A contact force in a linear potential

(a) A particle on the line has H = −d²/dx² + δ(x) + V with V = |x|/2 (ħ²/2m = 1). Enclose its lowest energy E₀.
(b) As in (a), with V = 2|x|.
(c) As in (a), with V = 4|x|.

Bounds are rounded outwards (lower ones down, upper ones up). Gaps and percentages come from the rounded numbers as printed.

(a) The ground state is even, so work on x > 0. The energy is ∫(ψ′² + Vψ²) + (1/2)ψ(0)². Completing the square with any W gives ∫((ψ′ + Wψ)² + Uψ²), with U = V + W′ − W², plus a boundary term. The boundary term is (W(0) + 1/2)ψ(0)², so W(0) = −1/2 gives E₀ ≥ inf U.

With W = ax/(x + 2) − 1/2, inf U is largest near a = 2.27. For W = 34x/(15(x + 2)) − 1/2, U = x/2 + 68/(15(x + 2)²) − (53x − 30)²/(900(x + 2)²), and
  (x + 2)²(U − 7/8) = x³/2 − 3593x²/1800 + 61x/30 + 1/30 = (x − 2)²(x/2 + 7/1800) + 11x/225 + 4/225 ≥ 0
so E₀ ≥ 7/8 = 0.875.

Upper bound. In this form of the energy a trial state needs no condition at 0. Take ψ = (1 + 2x)φ with φ = e^(−x), so that ψ′/φ = 1 − 2x. Averaging over the normalized φ², ⟨xⁿ⁺¹⟩/⟨xⁿ⟩ = (n + 1)/2, so ⟨x⟩ = 1/2, ⟨x²⟩ = 1/2 and ⟨x³⟩ = 3/4. Then
  norm = ⟨4x² + 4x + 1⟩ = 2 + 2 + 1 = 5
  kinetic = ⟨4x² − 4x + 1⟩ = 2 − 2 + 1 = 1
  potential = ⟨2x³ + 2x² + x/2⟩ = 3/2 + 1 + 1/4 = 11/4
Also ψ(0)²/∫φ² = 2, so E₀ ≤ (1 + 11/4 + 1)/5 = 19/20 = 0.95.

So 0.875 ≤ E₀ ≤ 0.950, a gap of 8.0% of the zero-point energy. Numerically (uncertified) E₀ ≈ 0.9331. On the same scale the lower bound misses it by 6.2%, and the upper by 1.8%.

(b) The boundary term is (W(0) + 1/2)ψ(0)², so W(0) = −1/2 gives E₀ ≥ inf U.

With W = ax/(x + 2) − 1/2, inf U is largest near a = 4.26. For W = 17x/(4(x + 2)) − 1/2, U = 2x + 17/(2(x + 2)²) − (15x − 4)²/(16(x + 2)²), and
  (x + 2)²(U − 15/8) = 2x³ − 127x²/16 + 8x = 2x(x − 2)² + x²/16 ≥ 0
so E₀ ≥ 15/8 = 1.875.

Upper bound. Take ψ = (1 + 2x)φ with φ = e^(−3x/2), so that ψ′/φ = 1/2 − 3x. Averaging over the normalized φ², ⟨xⁿ⁺¹⟩/⟨xⁿ⟩ = (n + 1)/3, so ⟨x⟩ = 1/3, ⟨x²⟩ = 2/9 and ⟨x³⟩ = 2/9. Then
  norm = ⟨4x² + 4x + 1⟩ = 8/9 + 4/3 + 1 = 29/9
  kinetic = ⟨9x² − 3x + 1/4⟩ = 2 − 1 + 1/4 = 5/4
  potential = ⟨8x³ + 8x² + 2x⟩ = 16/9 + 16/9 + 2/3 = 38/9
Also ψ(0)²/∫φ² = 3, so E₀ ≤ (5/4 + 38/9 + 3/2)/(29/9) = 251/116 < 2.164.

So 1.875 ≤ E₀ ≤ 2.164, a gap of 14% of the zero-point energy. Numerically (uncertified) E₀ ≈ 2.1303. On the same scale the lower bound misses it by 12%, and the upper by 1.6%.

(c) The boundary term is (W(0) + 1/2)ψ(0)², so W(0) = −1/2 gives E₀ ≥ inf U.

With W = ax/(x + 2) − 1/2, inf U is largest near a = 5.91. For W = 29x/(5(x + 2)) − 1/2, U = 4x + 58/(5(x + 2)²) − (53x − 10)²/(100(x + 2)²), and
  (x + 2)²(U − 53/20) = 4x³ − 737x²/50 + 16x = 4x(x − 2)² + 63x²/50 ≥ 0
so E₀ ≥ 53/20 = 2.65.

Upper bound. Take ψ = (1 + 3x)φ with φ = e^(−2x), so that ψ′/φ = 1 − 6x. Averaging over the normalized φ², ⟨xⁿ⁺¹⟩/⟨xⁿ⟩ = (n + 1)/4, so ⟨x⟩ = 1/4, ⟨x²⟩ = 1/8 and ⟨x³⟩ = 3/32. Then
  norm = ⟨9x² + 6x + 1⟩ = 9/8 + 3/2 + 1 = 29/8
  kinetic = ⟨36x² − 12x + 1⟩ = 9/2 − 3 + 1 = 5/2
  potential = ⟨36x³ + 24x² + 4x⟩ = 27/8 + 3 + 1 = 59/8
Also ψ(0)²/∫φ² = 4, so E₀ ≤ (5/2 + 59/8 + 2)/(29/8) = 95/29 < 3.276.

So 2.650 ≤ E₀ ≤ 3.276, a gap of 19% of the zero-point energy. Numerically (uncertified) E₀ ≈ 3.2384. On the same scale the lower bound misses it by 18%, and the upper by 1.2%.